Casimir bounds for spins 2 and 5/2 on a fan of 8 triangles

Sites 1…9 have spin s = 5/2; site 10 has spin s = 2. H = Σ J Sᵢ·Sⱼ over 17 bonds:
J = 2 on 3–10, 4–10, 5–10, 6–10, 7–10
J = 1 on 1–2, 1–10, 2–3, 2–10, 3–4, 4–5, 5–6, 6–7, 7–8, 8–9, 8–10, 9–10
Bound E₀, the lowest of its 5.0×10⁷ energies, by splitting H into solvable pieces.

Bounds are rounded outwards (lower ones down, upper ones up). Gaps, the slack and its shares come from the printed numbers.

If H is a sum of pieces, E₀ is at least the sum of their lowest eigenvalues. S(A) sums the spins on the sites A, so S(A)² = Σ s(s+1) + 2Σ Sᵢ·Sⱼ. Two such spins of sizes a and b, coupled to c (written a ⊗ b → c), have S(A)·S(B) = [c(c+1) − a(a+1) − b(b+1)]/2. Images are under (1 9)(2 8)(3 7)(4 6).

Minimizing each bond, E₀ ≥ −8×(5/2)×(5/2 + 1) − 4×2×(5/2 + 1) − 5×2×2×(5/2 + 1) = −168. That would need S₁₀·S(1…9) = −9×7 = −63, below its minimum −47.

A star is a site with some of its neighbours. A linear program shares the couplings among stars:
  S₁₀·S(1…5,7) ≥ −2×(15 + 1) = −32; likewise S₁₀·S(3,5…9)
  S₄·S(3,5,10) ≥ −(5/2)×(7 + 1) = −20; likewise S₆·S(5,7,10)
  S₂·S(1,3) ≥ −(5/2)×(5 + 1) = −15; likewise S₈·S(7,9)
Pairs in several pieces get their full J: 2×1 = 2 on 3–10, 4–10, 5–10 (and pairs equivalent by symmetry). So E₀ ≥ −2×32 − 2×20 − 2×15 = −134. No weights do better: ⟨Sᵢ·Sⱼ⟩ = −8.75 on 1–2, 3–4, 6–7, 8–9; −5 on 1–10, 2–10, 3–10, 4–10, 6–10, 7–10, 8–10, 9–10; −6.25 on 2–3, 4–5, 5–6, 7–8; −7 on 5–10 obeys all such inequalities at this energy. But it makes S(1,2,10)² = 23.5 + 2×(−8.75 − 2×5) = −14, below its minimum 0.

Adding triangles:
  0.5 S₁₀·S(1,3,7,9) ≥ −0.5×2×(10 + 1) = −11
  0.25 S(1,2,10)² ≥ 0; likewise S(8,9,10)²
  0.5 S₂·S(1,3) ≥ −0.5×(5/2)×(5 + 1) = −7.5; likewise S₈·S(7,9)
  0.25 S(2,3,10)² ≥ 0; likewise S(7,8,10)²
  0.5 S(3,4,10)² ≥ 0; likewise S(6,7,10)²
  0.5 S(4,5,10)² ≥ 0; likewise S(5,6,10)²
Pairs in several pieces get their full J: 2×0.5 = 1 on 1–2, 1–10, 2–3, 2–10; 1 + 2×0.5 = 2 on 3–10; 2×1 = 2 on 4–10, 5–10 (and pairs equivalent by symmetry). Subtract the squares' s(s+1) terms, 3×6 + 6×8.75 = 70.5. So E₀ ≥ −11 − 2×7.5 − 70.5 = −96.5. Bicliques such as S(1,3)·S(2,10) gain nothing.

S(A)², S(B)² and S(A)·S(B) commute, so mixed pieces are solvable too, bonded or not:
  (3/2) S₁₀·S(3…7) + (3/11) S(3…7)² is least at 2 ⊗ 11/2 → 7/2: (3/2)×(−13) + (3/11)×(143/4) = −39/4
  S₂·S(1,3,10) + (1/4) S(1,3,10)² is least at 5/2 ⊗ 5 → 5/2: (−15) + (1/4)×30 = −15/2 [2 images]
  −(6/11) S(3,4)·S(6,7) + (5/22) S(3,4)² + (5/22) S(6,7)² is least at 5 ⊗ 5 → 10: −(6/11)×25 + (5/22)×30 + (5/22)×30 = 0
  (5/11) S(4,6)·S(5,10) + (1/4) S(5,10)² is least at 5 ⊗ 9/2 → 1/2: (5/11)×(−27) + (1/4)×(99/4) = −1071/176
  −(1/2) S₁·S₃ ≥ −(1/2)×(5/2)×(5/2) = −25/8; likewise S₇·S₉
  (1/2) S₁·S₁₀ ≥ −(1/2)×2×(5/2 + 1) = −7/2; likewise S₉·S₁₀
  −(6/11) S₃·S₅ ≥ −(6/11)×(5/2)×(5/2) = −75/22; likewise S₅·S₇
  (1/22) S₄·S₁₀ ≥ −(1/22)×2×(5/2 + 1) = −7/22; likewise S₆·S₁₀
Pairs in several pieces get their full J: 1/2 − 1/2 = 0 on 1–3; 2×1/2 = 1 on 1–10; 6/11 + 5/11 = 1 on 3–4, 4–5; 6/11 − 6/11 = 0 on 3–5, 3–6, 3–7, 4–6; 3/2 + 1/2 = 2 on 3–10, 5–10; 3/2 + 5/11 + 1/22 = 2 on 4–10 (and pairs equivalent by symmetry). Subtract the squares' s(s+1) terms, (3/4)×6 + (155/44)×(35/4) = 6217/176. So E₀ ≥ −39/4 − 2×15/2 − 1071/176 − 2×25/8 − 2×7/2 − 2×75/22 − 2×7/22 − 6217/176 = −1911/22.

Any state's mean energy bounds E₀ from above. A collinear state with 2, 4, 6, 8, 10 down frustrates 2–10, 4–10, 6–10, 8–10 and gives −3×10 − 8×6.25 − 2×5 + 2×5 + 2×10 = −60. In a coupled state Sᵢ acts as gᵢS(A) (projection theorem), with g = 1 at first. Joining A to B adds the energy K times the product S(A)·S(B), where K = Σ J gᵢgⱼ over the bonds between them:
  Align S(1,3) to 5: g = 1/2.
  Align S(4,6) to 5: g = 1/2.
  Align S(7,9) to 5: g = 1/2.
  S(7,9) with S₈, 5 ⊗ 5/2 → 5/2: product (8.75 − 30 − 8.75)/2 = −15, K = 2×1×(1/2) = 1, energy −15; g scales by (30 − 15)/8.75 = 12/7 and −5/7.
  S₅ with S(7,8,9), 5/2 ⊗ 5/2 → 5: product (30 − 8.75 − 8.75)/2 = 6.25, K = 0, energy 0; g scales by 1/2 and 1/2.
  S(1,3) with S₂, 5 ⊗ 5/2 → 5/2: product (8.75 − 30 − 8.75)/2 = −15, K = 2×1×(1/2) = 1, energy −15; g scales by (30 − 15)/8.75 = 12/7 and −5/7.
  S(1,2,3) with S(5,7,8,9), 5/2 ⊗ 5 → 15/2: product (63.75 − 8.75 − 30)/2 = 12.5, K = 0, energy 0; g scales by (8.75 + 12.5)/63.75 = 1/3 and 2/3.
  S(1,2,3,5,7,8,9) with S(4,6), 15/2 ⊗ 5 → 11/2: product (35.75 − 63.75 − 30)/2 = −29, K = 2×1×(2/7)×(1/2) + 2×1×(1/3)×(1/2) = 13/21, energy −377/21; g scales by (63.75 − 29)/35.75 = 139/143 and 4/143.
  S(1…9) with S₁₀, 11/2 ⊗ 2 → 7/2: product (15.75 − 35.75 − 6)/2 = −13, K = 2×1×(278/1001) + 2×1×(−695/3003) + 2×2×(278/1001) + 2×2×(2/143) + 2×(139/429) = 5728/3003, energy −5728/231.
So E₀ ≤ −2×15 − 377/21 − 5728/231 < −72.748, with S = 7/2.

method | certified E₀ | relative gap to −76.080
17 bonds | ≥ −168.000 | 121%
+ 532 stars | ≥ −134.000 | 76%
+ 8 triangles | ≥ −96.500 | 27%
+ 7 bicliques | ≥ −96.500 | 27%
13 pieces as above | ≥ −86.864 | 14%
best mixed pieces found (1 s) | ≥ −80.253 | 5.5%
SDP, ⟨O†O⟩ ≥ 0 for O linear in the spins (25 moments, <0.1 s) | ≥ −93.780 | 23%
SDP, O quadratic (560 moments, 0.5 s) | ≥ −76.737 | 0.86%
collinear | ≤ −60.000 | 21%
coupled | ≤ −72.748 | 4.4%
matrix-product state (80 multiplets kept, S = 9/2, 5 s) | ≤ −76.080 | 0

Uncertified ⟨Sᵢ·Sⱼ⟩, averaged over images, in the matrix-product state (coupled state in brackets): −7.43 (−7.50) on 1–2, −4.03 (−3.61) on 1–10, −7.01 (−7.50) on 2–3, 2.92 (3.01) on 2–10, −4.03 (−4.14) on 3–4, −3.98 (−3.61) on 3–10, −5.83 (−4.83) on 4–5, −1.06 (−0.18) on 4–10, −2.57 (−4.21) on 5–10. The last split's slack, −76.08 + 86.864 = 10.784, divides among its pieces by how far their means in that state (from unrounded correlations) exceed their minima:
piece | mean | minimum | share with images
0.5 S₁·S₁₀ | −2.01 | −3.5 | 28%
(5/11) S(4,6)·S(5,10) + 0.25 S(5,10)² | −3.85 | −1071/176 | 21%
S₂·S(1,3,10) + 0.25 S(1,3,10)² | −6.65 | −7.5 | 16%
−(6/11) S(3,4)·S(6,7) + (5/22) S(3,4)² + (5/22) S(6,7)² | 1.4 | 0 | 13%
−(6/11) S₃·S₅ | −2.97 | −75/22 | 8%
1.5 S₁₀·S(3…7) + (3/11) S(3…7)² | −8.93 | −9.75 | 8%
(1/22) S₄·S₁₀ | −0.05 | −7/22 | 5%
−0.5 S₁·S₃ | −2.99 | −3.125 | 3%
Rounding makes the shares total 102%.